Cutting a 12-site piece of the triangular lattice into fragments: lower bounds in the extended Hubbard model

The sites, with one orbital each, lie on a triangular grid:

 1   2
   3
 4   5   6   7   8
   9  10  11  12

The 20 nearest-neighbour bonds are 1–2–…–8, 9–10–11–12, 1–3, 3–5, 4–9, 5–9, 5–10, 6–10, 6–11, 7–11, 7–12 and 8–12. The Hamiltonian is H = −t Σ hᵢⱼ + U Σ nᵢ↑nᵢ↓ + V Σ (nᵢ − 1)(nⱼ − 1), where hᵢⱼ = Σσ (c†ᵢσ cⱼσ + h.c.) hops along a bond. Here t = 1, U = 3 and V = 1 on the bonds, so energies are in units of t.

We bound E₀, the lowest energy of this finite lattice model with 11 electrons, using interacting pieces of at most six sites.

Bounds are rounded outwards (lower ones down, upper ones up, after a tiny safety margin that can shift even round values). Gaps and percentages come from the printed numbers.

From above, the best determinant found gives −12.709 and a Lanczos vector of spin 1/2 over 731,808 determinants gives E₀ ≤ −13.543, with a hopping energy of −17.1. For a lower bound, put xᵢ = nᵢ − 1 and qᵢ = xᵢ²/2. Since Σxᵢ = −1, the on-site terms equal 3Σqᵢ − 1.5, and any multiple μ(Σxᵢ + 1) can be subtracted. If H is cut into pieces, E₀ is at least the sum of their lowest eigenvalues, each taken over all electron numbers N and spins S (Anderson's bound).

Start with the bonds. Each term is shared equally among those of the 20 pieces that contain it. Here μ = −3.6, which leaves a constant of 2.1. Like pieces share a row.

piece | how many | N, S | energy ≥
−h₁₂ + 1.5(q₁ + q₂) + 1.8(x₁ + x₂) + x₁x₂ | 1 | 1, 1/2 | −2.05001
−h₁₃ + 1.5q₁ + 0.75q₃ + 1.8x₁ + 0.9x₃ + x₁x₃ | 3 | 2, 0 | −2.12127
−h₃₄ + 0.75q₃ + q₄ + 0.9x₃ + 1.2x₄ + x₃x₄ | 4 | 2, 0 | −2.08726
−h₃₅ + 0.75q₃ + 0.6q₅ + 0.9x₃ + 0.72x₅ + x₃x₅ | 3 | 2, 0 | −2.17856
−h₄₅ + q₄ + 0.6q₅ + 1.2x₄ + 0.72x₅ + x₄x₅ | 2 | 2, 0 | −2.16491
−h₄₉ + q₄ + q₉ + 1.2(x₄ + x₉) + x₄x₉ | 1 | 2, 0 | −2.00001
−h₆₇ + 0.75(q₆ + q₇) + 0.9(x₆ + x₇) + x₆x₇ | 5 | 2, 0 | −2.12891
−h₈,₁₂ + 1.5q₈ + q₁₂ + 1.8x₈ + 1.2x₁₂ + x₈x₁₂ | 1 | 2, 0 | −1.95703

So E₀ ≥ 2.1 − 2.05001 − 3×2.12127 − 4×2.08726 − 3×2.17856 − 2×2.16491 − 2.00001 − 5×2.12891 − 1.95703 = −40.12995. The pieces' ground states disagree: ⟨q₁⟩ is 0.250 in {1, 2} but 0.283 in {1, 3} (the symmetry-averaged trial state has 0.181). Moving a little of a term to the piece where it contributes the higher energy raises the sum.

The next table tunes the shares, then adds a free-electron piece that spans the whole graph (its minimum is −Σ|one-electron levels|), and then lets overlapping pieces trade terms Sᵢ·Sⱼ, xᵢxⱼ and longer hops that cancel in the sum. Each entry has its own tuned μ. A piece that lies inside a larger one is dropped.

pieces | how many | sites in each | equal | tuned | free piece | trades | gap/hopping energy | seconds
bonds | 20 | 2 | −40.13 | −39.37 | −20.44 | −20.44 | 40% | 2.4
stars (a site and its neighbours) | 6 | 5–6 | −16.95 | −15.04 | −14.82 | −14.45 | 5.3% | 11
connected triples | 34 | 3 | −26.21 | −20.50 | −16.52 | −16.40 | 17% | 12
triangles | 9 | 3 | −22.09 | −21.45 | −16.57 | −16.57 | 18% | 1.5
connected sets of four | 58 | 4 | −25.39 | −16.41 | −15.60 | −15.41 | 11% | 80
fused triangles (joined in pairs where they share a bond) | 8 | 3–4 | −18.70 | −17.06 | −15.67 | −15.53 | 12% | 1.4

For the stars, the three steps remove 56%, 6% and 11% of the equal shares' gap.

Here is a whole certificate on the stars, with the shares from the column “tuned” rounded. Here μ = −0.22, which leaves a constant of −1.28. A piece's slack is its mean in the trial state less its bound.

piece | copies | N, S | energy ≥ | slack
−(h₁₂ + h₁₃ + h₂₃) − 0.3h₃₄ − 0.25h₃₅ + 0.08h₄₅ + 3(q₁ + q₂) + 2.23q₃ + 0.11q₄ + 0.04q₅ + 0.22(x₁ + x₂) + 0.05x₃ + 0.14x₄ + 0.1x₅ + x₁x₂ + x₁x₃ + x₂x₃ + 0.41x₃x₄ + 0.26x₃x₅ + 0.01x₄x₅ | 1 | 4, 0 | −2.650 | 0.172
−0.7h₃₄ − 0.75h₃₅ − 1.08h₄₅ − h₄₉ − 0.38h₅₆ − 0.87h₅₉ − 0.52h₅,₁₀ − 0.09h₆,₁₀ − 0.57h₉,₁₀ + 0.77q₃ + 2.89q₄ + 2.77q₅ + 0.43q₆ + 2.56q₉ + 0.68q₁₀ + 0.17x₃ + 0.08x₄ + 0.03x₅ + 0.27x₆ + 0.09x₉ + 0.2x₁₀ + 0.59x₃x₄ + 0.74x₃x₅ + 0.99x₄x₅ + x₄x₉ + 0.72x₅x₆ + 1.01x₅x₉ + 0.78x₅x₁₀ + 0.12x₆x₁₀ + 0.55x₉x₁₀ | 1 | 6, 0 | −3.954 | 0.432
−0.35h₅₆ − 0.17h₅,₁₀ − 0.36h₆₇ − 0.43h₆,₁₀ − 0.45h₆,₁₁ − 0.22h₇,₁₁ − 0.42h₁₀,₁₁ + 0.13q₅ + 1.71q₆ + 0.33q₇ + 0.28q₁₀ + 0.82q₁₁ + 0.08x₅ − 0.2x₆ + 0.12x₇ − 0.12(x₁₀ + x₁₁) + 0.25x₅x₆ − 0.08x₅x₁₀ + 0.51x₆x₇ + 0.35x₆x₁₀ + 0.58x₆x₁₁ + 0.21x₇x₁₁ + 0.19x₁₀x₁₁ | 1 | 4, 1 | −1.667 | 0.345
−0.27h₅₆ − 0.13h₅₉ − 0.31h₅,₁₀ − 0.39h₆,₁₀ − 0.19h₆,₁₁ − 0.43h₉,₁₀ − 0.42h₁₀,₁₁ + 0.06q₅ + 0.43q₆ + 0.44q₉ + 1.94q₁₀ + 0.41q₁₁ + 0.01x₅ − 0.07x₆ + 0.13x₉ + 0.12x₁₀ + 0.09x₁₁ + 0.03x₅x₆ − 0.01x₅x₉ + 0.3x₅x₁₀ + 0.53x₆x₁₀ + 0.16x₆x₁₁ + 0.45x₉x₁₀ + 0.63x₁₀x₁₁ | 1 | 5, 1/2 | −1.529 | 0.265
−0.51h₆₇ − 0.21h₆,₁₁ − (h₇₈ + h₈,₁₂) − 0.65h₇,₁₁ − 0.95h₇,₁₂ − 0.91h₁₁,₁₂ + 0.32q₆ + 2.49q₇ + 3q₈ + 0.97q₁₁ + 2.86q₁₂ + 0.29x₆ + 0.07x₇ + 0.22x₈ + 0.24x₁₁ + 0.16x₁₂ + 0.43x₆x₇ + 0.09x₆x₁₁ + x₇x₈ + x₈x₁₂ + 0.56x₇x₁₁ + 0.94x₇x₁₂ + 0.75x₁₁x₁₂ | 1 | 4, 0 | −3.433 | 0.189
−0.13(h₆₇ + h₇,₁₁) − 0.09(h₆,₁₀ + h₁₁,₁₂) − 0.15h₆,₁₁ − 0.05h₇,₁₂ − 0.16h₁₀,₁₁ + 0.11q₆ + 0.18q₇ + 0.1q₁₀ + 0.8q₁₁ + 0.14q₁₂ − 0.07x₆ + 0.03x₇ + 0.02x₁₀ + 0.01x₁₁ + 0.06x₁₂ + 0.06(x₆x₇ + x₇x₁₂) + 0.17x₆x₁₁ + 0.23x₇x₁₁ + 0.18x₁₀x₁₁ + 0.25x₁₁x₁₂ | 1 | 5, 1/2 | −0.554 | 0.121

So E₀ ≥ −1.28 − 2.650 − 3.954 − 1.667 − 1.529 − 3.433 − 0.554 = −15.067. The slacks add up to 1.524, which is this certificate's gap, and 28% of that lies in the piece on {3, 4, 5, 6, 9, 10}. The best entry in the table of all the cuts gives −14.45 ≤ E₀ ≤ −13.543.